Testing whether energies add for a cosh-type well in four-dimensional hyperbolic space

A particle in four-dimensional hyperbolic space of curvature −1 has H = −∇² + V with V = 2 cosh⁴r − 8 sech²r − 4 sech⁴r (ħ²/2m = 1), where r is the distance from a fixed point. E₀ is its lowest energy. The ground state has no node, so work among radial states. Here ∇²ψ = ψ″ + 3ψ′ coth r, with weight sinh³r. Put y = sech²r ∈ (0, 1], so that y′ = −2y tanh r, tanh²r = 1 − y and V = 2/y² − 8y − 4y². Let e₁ and e₂ be the corresponding energies with V replaced by V₁ = −8y and by V₂ = 2/y² − 4y². Prove or refute the claim E₀ ≥ e₁ + e₂.

Bounds are rounded outwards (lower ones down, upper ones up). Percentages and bounds on e₁ + e₂ come from the rounded numbers as printed.

Adding the two Hamiltonians counts the kinetic energy twice, so the claim is not automatic. For real W(r), integrating ‖ψ′ + Wψ‖² by parts gives H = A†A + U, with A = d/dr + W and U = V + div W − W², where div W = W′ + 3W coth r. As A†A ≥ 0, H ≥ inf U, and a number lies under U if the difference can be written with no negative term.

For V₁. With W = a tanh r, U = 3a − a² + (a² + a − 8)y, and inf U is largest near a = 2.37. For W = (19/8) tanh r,
  div W = 57/8 + 19y/8 and W² = 361/64 − 361y/64
  U = 95/64 + y/64
  U − 95/64 = y/64 ≥ 0
so e₁ ≥ 95/64 > 1.48.

For V₂. With W = a tanh r, U = 2/y² + 3a − a² + (a² + a)y − 4y², and inf U is largest near a = 4.42. For W = 4 tanh r,
  div W = 12 + 4y and W² = 16 − 16y
  U = 2/y² − 4 + 20y − 4y²
  y²(U − 12) = 2 − 16y² + 20y³ − 4y⁴ = (y − 2/3)²[y(44/3 − 4y) + 16/9] + (32/9)(y − 7/12)² ≥ 0
so e₂ ≥ 12.

For V. The state ψ = (sech r)^a has ⟨yⁿ⁺¹⟩/⟨yⁿ⟩ = (2a + 2n − 3)/(2a + 2n + 1), and kinetic energy 4a²/(2a + 1). So ⟨H⟩ = 4a²/(2a + 1) + 2(2a − 1)(2a − 3)/((2a − 7)(2a − 5)) − 8(2a − 3)/(2a + 1) − 4(2a − 1)(2a − 3)/((2a + 1)(2a + 3)), which has a minimum near a = 6.16, and a = 6 gives E₀ ≤ 144/13 + 198/35 − 72/13 − 132/65 = 834/91 < 9.17.

So E₀ ≤ 9.17 < 13.48 ≤ e₁ + e₂, and the claim is false. Numerically (uncertified) e₁ ≈ 1.489, e₂ ≈ 14.119 and E₀ ≈ 8.777, so the sum is off by 36% of the zero-point energy (18.8).